Closed-form bounds for a C₂₂H₁₆ hydrocarbon with four hexagons in the Hubbard model

The molecule is C₂₂H₁₆, with the SMILES C=Cc1cc2c3ccccc3cc(C=C)c2c2ccccc12. Its 22 carbons, numbered in that order, have one π orbital each, and the 25 bonds are 1–2–…–15, 16–17–…–22, 3–22, 5–16, 6–11, 13–16 and 17–22. The Hamiltonian is H = −t Σ hᵢⱼ + U Σ nᵢ↑nᵢ↓, where hᵢⱼ = Σσ (c†ᵢσ cⱼσ + h.c.) hops along a bond. Here t = 1 and U = 12, so energies are in units of t.

We bracket E₀, the lowest energy of this finite lattice model with 22 π electrons, from the bond graph and its spectrum. Working figures are rounded, while bounds come from interval arithmetic.

Bounds are rounded outwards (lower ones down, upper ones up), and working figures to the nearest. Gaps and percentages come from the printed bounds, and a percentage after “at least” is rounded down.

The graph is bipartite, with the 11 atoms 1, 3, 5, 7, 9, 11, 13, 15, 17, 19 and 21 on one sublattice and 11 on the other, so by Lieb's theorem the ground state has spin 0. Its adjacency matrix A has no zero eigenvalues, and the eigenvalues are ±x, where y = x² solves y¹¹ − 25y¹⁰ + 264y⁹ − … − 64 = 0. So x = 2.55312, 2.19925, 1.85314, 1.73487, 1.47036, 1.23845, 1.12812, 1, 0.80574, 0.63834 and 0.41944. Dropping the repulsion gives E₀ ≥ −2Σx ≥ −30.082.

At half filling the repulsion equals 6Σ(nᵢ − 1)². Give each atom all of its repulsion and half of each hop. Its d neighbours act as one orbital with hopping √d/2, so that star's lowest energy is 3 − √(9 + d). With two of degree 1, 12 of degree 2 and eight of degree 3, E₀ ≥ −2×0.1623 − 12×0.3167 − 8×0.4642 = −7.8386.

Langer and Mattis's bound splits H − 66 by spin, into two copies of Tσ + 3Σsᵢ(nᵢσ − ½), where Tσ is one spin's hopping and sᵢ = 2nᵢ,−σ − 1 = ±1 is conserved. With s the diagonal matrix of those signs, each is at least −½tr√(A² + 9 − 3(As + sA)). Changing sign on one sublattice reverses only the last term, so by concavity it can be dropped:
E₀ ≥ 66 − tr√(A² + 9) ≈ 66 − 2(3.9393 + 3.7198 + 3.5262 + 3.4655 + 3.3410 + 3.2456 + 3.2051 + 3.1623 + 3.1063 + 3.0672 + 3.0292) = −7.6150, and the certified bound is E₀ ≥ −7.615.

Counting closed walks avoids the eigenvalues. From tr A² = 50, Jensen's inequality gives E₀ ≥ 66 − 22√(25/11 + 9) ≥ −7.865. The graph has 25 bonds, 36 two-bond paths, 54 three-bond paths, eight three-armed stars and four 6-cycles, so tr A⁴ = 2×25 + 4×36 = 194 and tr A⁶ = 2×25 + 12×36 + 6×54 + 12×8 + 12×4 = 950. The Gauss rule with these moments of y = x² has nodes at the roots of 221y² − 1400y + 1233, 1.057 and 5.278, with weights 15.664 and 6.336. It can only overestimate √(y + 9), whose fourth derivative is negative, so E₀ ≥ −7.617, which recovers 99% of the 0.250 that Jensen lost.

For upper bounds, let the two spins fill the negative levels of −A with opposite staggered potentials ±Δ. At Δ = 5.8, with ω = √(x² + Δ²), each eigenvalue ±x contributes −x²/ω to the hopping energy and Δ/ω to the total staggered moment.

x | eigenvalues | ω | x²/ω | Δ/ω
2.55312 | 2 | 6.33707 | 1.02862 | 0.91525
2.19925 | 2 | 6.20296 | 0.77974 | 0.93504
1.85314 | 2 | 6.08885 | 0.56400 | 0.95256
1.73487 | 2 | 6.05391 | 0.49716 | 0.95806
1.47036 | 2 | 5.98347 | 0.36132 | 0.96934
1.23845 | 2 | 5.93075 | 0.25861 | 0.97795
1.12812 | 2 | 5.90869 | 0.21539 | 0.98161
1.00000 | 2 | 5.88558 | 0.16991 | 0.98546
0.80574 | 2 | 5.85570 | 0.11087 | 0.99049
0.63834 | 2 | 5.83502 | 0.06983 | 0.99400
0.41944 | 2 | 5.81515 | 0.03025 | 0.99739

The hopping energy is −8.17140, and the moment per atom is m = 0.968832. Each atom's double occupancy is (1 − mᵢ²)/4, and uneven moments only lower the total, so this spin-density wave's repulsion is at most 66(1 − m²) ≈ 4.05006, and E₀ ≤ −4.121. A self-consistent unrestricted determinant reaches −4.125, with |n↑ − n↓| = 0.99 (1, 15), 0.97 (2, 4, 7, 8, 9, 10, 12, 14, 18, 19, 20, 21) and 0.96 (3, 5, 6, 11, 13, 16, 17, 22) on the atoms in brackets.

A product of singlets puts the six-electron ground state on the hexagons {3, 4, 5, 16, 17, 22} and {6, 7, 8, 9, 10, 11} (at most −1.3998 each) and the two-electron one on 1–2, 12–13, 14–15, 18–19 and 20–21 (6 − √40 = −0.3246 each). The other eight bonds average to zero, so E₀ ≤ −4.422.

With the product of singlets, −7.615 ≤ E₀ ≤ −4.422, a gap of 72% of that state's binding energy from separate atoms. A matrix-product state of bond dimension 200 reaches −5.439, so at least 31% of that gap is on the upper side. The ground state is also a trial state at any other U′, with energy E₀ + (U′ − 12)D, where D = Σ⟨nᵢ↑nᵢ↓⟩. Langer and Mattis's bound is −12.173 at U′ = 6.5 and −3.505 at U′ = 28, so (−3.505 + 5.439)/16 ≤ D ≤ (−5.439 + 12.173)/5.5. The mean double occupancy D/22 therefore lies between 0.005 and 0.056.